Confining the equilibrium size of ¹A₁ in two electrons on charges 3/4, 3/4 and 1/2 (equilateral triangle)

Two electrons move in the continuum around fixed point charges: X(1), X(2) and X(3) form an equilateral triangle of side R. In atomic units Ĥ = h₁ + h₂ + 1/r₁₂ + C/R, with h = −∇²/2 − (3/4)/r_X(1) − (3/4)/r_X(2) − (1/2)/r_X(3). Here C/R is the centres' exact repulsion, so C is 2·(3/8)/1 + (9/16)/1 = 1.3125. The point group is C2v, with X(1) at (0, 0.50, −0.22)R, X(2) at (0, −0.50, −0.22)R and X(3) at (0, 0, 0.65)R. E(R) is the lowest level in ¹A₁ (totally symmetric). Where is its minimum, with the shape held fixed?

Bounds are rounded outwards (lower ones down, upper ones up), and each chord's constant term comes from its rounded slope. Gaps and percentages come from the printed numbers, and the gaps are rounded up.

At each size, h is replaced by certified lower bounds on its levels, and 1/r₁₂ by the smaller (Q r₁₂ Q)⁻¹ on a set Q of orbital pairs. That is Bazley's lower bound on E, and it also gives a ρ below the next level. A normalized ψ of K correlated Gaussians gives the upper bound λ, with residual r = (Ĥ − λ)ψ. For a shift c that makes Ĥ + c positive, (Ĥ − E)(Ĥ − ρ)/(Ĥ + c) ≥ 0. This weighted form of Temple's inequality puts E within the gap μ(ρ + c)/(ρ − λ) of λ, for a certified μ ≥ ⟨r|(Ĥ + c)⁻¹|r⟩, rounded up far enough to cover the rounding of λ. An uncertified scan with a small basis locates the well and guides the choice of sizes. At R = 1.7, where ρ = −0.456 and c = 2.398:

K | λ | weighted gap
8 | −0.7950 | 0.00747·1.942/0.3390 ≤ 0.0428
16 | −0.79754 | 0.00143·1.942/0.34154 ≤ 0.00814
32 | −0.79801 | 0.000241·1.942/0.34201 ≤ 0.00137
64 | −0.798098 | 2.58×10⁻⁵·1.942/0.342098 ≤ 0.000147
128 | −0.7981067 | 3.63×10⁻⁶·1.942/0.3421067 ≤ 0.0000207
256 | −0.79810781 | 4.28×10⁻⁷·1.942/0.34210781 ≤ 0.00000243

The well's lowest upper bound is U = −0.79810781, at R = 1.7. Other sizes, each with its own c, can do with fewer Gaussians where they lie well above that:

R | Bazley | ρ | K | λ | weighted gap | best lower bound L | seconds
0.9 | −0.6244 | −0.122 | 16 | −0.60146 | 0.00114·3.12/0.47946 ≤ 0.00742 | −0.60888 | 7.0
1.42 | −0.8052 | −0.402 | 32 | −0.78607 | 0.000203·2.434/0.38407 ≤ 0.00129 | −0.78736 | 7.0
1.62 | −0.8138 | −0.445 | 128 | −0.7973593 | 3.21×10⁻⁶·2.015/0.3523593 ≤ 0.0000184 | −0.7973777 | 19
1.675 | −0.8140 | −0.454 | 256 | −0.79805142 | 3.64×10⁻⁷·1.973/0.34405142 ≤ 0.00000209 | −0.79805351 | 66
1.69 | −0.8148 | −0.456 | 256 | −0.79810333 | 3.85×10⁻⁷·1.958/0.34210333 ≤ 0.00000221 | −0.79810554 | 62
1.7 | −0.8148 | −0.456 | 256 | −0.79810781 | 4.28×10⁻⁷·1.942/0.34210781 ≤ 0.00000243 | −0.79811024 | 60
1.704 | −0.8147 | −0.457 | 256 | −0.79810304 | 4.56×10⁻⁷·1.943/0.34110304 ≤ 0.00000260 | −0.79810564 | 62
1.719 | −0.8152 | −0.459 | 256 | −0.79805275 | 3.32×10⁻⁷·1.928/0.33905275 ≤ 0.00000189 | −0.79805464 | 60
1.78 | −0.8136 | −0.465 | 128 | −0.7973572 | 2.97×10⁻⁶·1.888/0.3323572 ≤ 0.0000169 | −0.7973741 | 19
2.05 | −0.8016 | −0.484 | 64 | −0.787368 | 3.12×10⁻⁵·1.746/0.303368 ≤ 0.000180 | −0.787548 | 9.5
3.2 | −0.7165 | −0.508 | 8 | −0.7062 | 0.00717·1.392/0.1982 ≤ 0.0504 | −0.7165 | 6.1
7 | −0.5950 | −0.482 | 8 | −0.5917 | 0.00195·1.321/0.1097 ≤ 0.0235 | −0.5950 | 5.0
15 | −0.5797 | −0.442 | 8 | −0.57490 | 0.000381·1.461/0.13290 ≤ 0.00419 | −0.57909 | 6.2

Scaling lengths by R turns R²Ĥ into a kinetic energy plus R times a fixed potential, so R²E is concave and lies above its chords. Between sizes a and b, R²(E − U) is therefore at least its own chord less |U|(R − a)(b − R). Give each size with L > U the reach w = R√((L − U)/|U|), rounded down. By Cauchy–Schwarz, E stays above U between two sizes whose reaches add up to more than the step between them:

R | L − U | w | w + next w, against the step
0.9 | 0.18922781 | 0.438 | 0.602 > 0.52
1.42 | 0.01074781 | 0.164 | 0.2129 > 0.2
1.62 | 0.00073011 | 0.0489 | 0.0627 > 0.055
1.675 | 0.00005430 | 0.0138 | 0.01665 > 0.015
1.69 | 0.00000227 | 0.00285 | —
1.7 | −0.00000243 | no reach | —
1.704 | 0.00000217 | 0.0028 | 0.0168 > 0.015
1.719 | 0.00005317 | 0.014 | 0.0679 > 0.061
1.78 | 0.00073371 | 0.0539 | 0.2889 > 0.27
2.05 | 0.01055981 | 0.235 | 1.255 > 1.15
3.2 | 0.08160781 | 1.02 | 4.55 > 3.8
7 | 0.20310781 | 3.53 | 11.38 > 8
15 | 0.21901781 | 7.85 | —

For small R, uniting the centres and dropping the electrons' repulsion (1s², charge 2) gives E ≥ −4 + 1.3125/R, which is at least −0.72 up to R = 0.4. Its reach there is 0.125, and 0.563 > 0.5 joins it to R = 0.9. For large R, the lowest level of h is above −0.3650 at R = 15 and never falls on stretching (Lieb and Simon), so from there on E ≥ −0.7300 > U. Over all R, then, E is lowest between R = 1.69 and 1.704 (±0.41%). The chords there, rounded down to R²E ≥ 2.29525275 − 2.70693609R and 2.30628917 − 2.71342810R, keep E above −0.7981151 and −0.7981103, so that minimum is in [−0.7981151, −0.79810781]. The minimum is between 0.23560781 and 0.2356151 below separated centres with one 1s electron on a charge 3/4 and one 1s electron on another charge 3/4 (−9/32 − 9/32 = −0.5625), a depth known to ±0.0015%. Other ways of breaking up, or of changing shape, may lie lower. Bazley's bounds alone first exceed U at R = 0.9 and 3.2, going outwards.